The best order of 7 unequal ions in a quartic well

7 classical particles move on the x axis: 3 of kind A (charge q = 1, trap energy 0.25x⁴), 2 of kind B (charge q = 3, trap energy 0.75x⁴) and 2 of kind C (charge q = 4, trap energy x⁴). A pair at distance r adds qq′/r. Find the order in the ground state, and enclose its energy E₀.

Bounds, including the cost of other orders, are rounded outwards (lower ones down, upper ones up), and the closest rival's energy down and its slack up. Percentages come from the printed bounds.

In a fixed order each pair energy is convex in x′ − x, so it lies above its tangent at trial positions, a constant force qq′/r². The particles then decouple. With G the net force on one from the others, minimizing qx⁴/4 − Gx gives E ≥ E_trial − Σ [qx⁴/4 − Gx + ¾(G⁴/q)^(1/3)] for that whole order. Take ACBABCA at −2.19, −1.5, −0.61, 0, 0.61, 1.5, 2.19. For each later particle, a row gives the distance, the pair energy and the force on that particle.
A₁ | 0.69, 5.7971, 8.402 | 1.58, 1.89873, 1.202 | 2.19, 0.45662, 0.209 | 2.8, 1.07143, 0.383 | 3.69, 1.08401, 0.294 | 4.38, 0.22831, 0.052
C₂ | 0.89, 13.48315, 15.15 | 1.5, 2.66667, 1.778 | 2.11, 5.6872, 2.695 | 3, 5.33333, 1.778 | 3.69, 1.08401, 0.294
B₃ | 0.61, 4.91803, 8.062 | 1.22, 7.37705, 6.047 | 2.11, 5.6872, 2.695 | 2.8, 1.07143, 0.383
A₄ | 0.61, 4.91803, 8.062 | 1.5, 2.66667, 1.778 | 2.19, 0.45662, 0.209
B₅ | 0.89, 13.48315, 15.15 | 1.58, 1.89873, 1.202
C₆ | 0.69, 5.7971, 8.402
particle | G | qx³ | slack
A₁ | −10.542 | −10.503 | 5.2×10⁻⁵
C₂ | −13.293 | −13.5 | 0.00080
B₃ | −0.835 | −0.681 | 0.0034
A₄ | 0 | 0 | 0
B₅ | 0.835 | 0.681 | 0.0034
C₆ | 13.293 | 13.5 | 0.00080
A₇ | 10.542 | 10.503 | 5.2×10⁻⁵
The rows' pair energies sum to 10.5362 + 28.25436 + 19.05371 + 8.04132 + 15.38188 + 5.7971, and the trap adds 21.83398. The minimum for ACBABCA is therefore in [108.8900, 108.8986].

trial for ACBABCA | lower | upper | gap/E₀
equal spacing 0.7 from −2.1, matched to the equilibrium | 58 | 112 | 50%
equilibrium rounded to 0.1 | 108.63 | 108.92 | 0.27%
equilibrium rounded to 0.01 | 108.8900 | 108.8986 | 0.0079%
equilibrium rounded to 0.001 | 108.897991 | 108.898006 | 1.4×10⁻⁵%

The closest rival, ACABBCA, taken at −2.19, −1.5, −0.85, −0.25, 0.6, 1.5, 2.19, has the unbalanced forces 0.017, −0.038, 0.046, −0.022, 0.341, −0.373, 0.043, so it can't go below its energy less its slack, 109.011 − 0.020 = 108.991. Certifying all 108 orders (up to reflection) at their equilibria, in interval arithmetic, took 0.2 s. The table has the lowest 14 and the highest two.
rank | order | spacings | E, at least
1 | ACBABCA | 0.69, 0.89, 0.61, 0.61, 0.89, 0.69 | 108.898002
2 | ACABBCA | 0.69, 0.65, 0.60, 0.85, 0.89, 0.69 | 109.010
3 | ABCABCA | 0.61, 0.88, 0.70, 0.62, 0.89, 0.69 | 109.102
4 | AACBBCA | 0.41, 0.63, 0.92, 0.87, 0.90, 0.69 | 109.234
5 | ABBACCA | 0.61, 0.79, 0.61, 0.70, 0.99, 0.69 | 109.247
6 | ABCBACA | 0.61, 0.88, 0.95, 0.61, 0.66, 0.69 | 109.269
7 | ACABACB | 0.69, 0.65, 0.59, 0.61, 0.68, 0.87 | 109.297
8 | ACBAACB | 0.69, 0.88, 0.59, 0.40, 0.66, 0.87 | 109.316
9 | ABCACBA | 0.61, 0.88, 0.71, 0.71, 0.88, 0.61 | 109.327
10 | ACABABC | 0.69, 0.64, 0.59, 0.60, 0.59, 0.87 | 109.374
11 | ABBCACA | 0.61, 0.80, 0.94, 0.69, 0.66, 0.69 | 109.383
12 | ACBABAC | 0.69, 0.88, 0.60, 0.60, 0.58, 0.64 | 109.416
13 | ACBAABC | 0.69, 0.87, 0.58, 0.39, 0.58, 0.87 | 109.419
14 | ABACBCA | 0.61, 0.57, 0.66, 0.96, 0.90, 0.69 | 109.468
107 | BAAACBC | 0.54, 0.36, 0.37, 0.64, 0.92, 0.88 | 110.80
108 | BAAACCB | 0.54, 0.36, 0.37, 0.65, 1.02, 0.88 | 110.81
The first equilibrium's energy is at most 108.898003. So 108.898002 ≤ E₀ ≤ 108.898003, and the ground state is ACBABCA. Any inequivalent order costs at least 0.11 more, about 0.10% of E₀.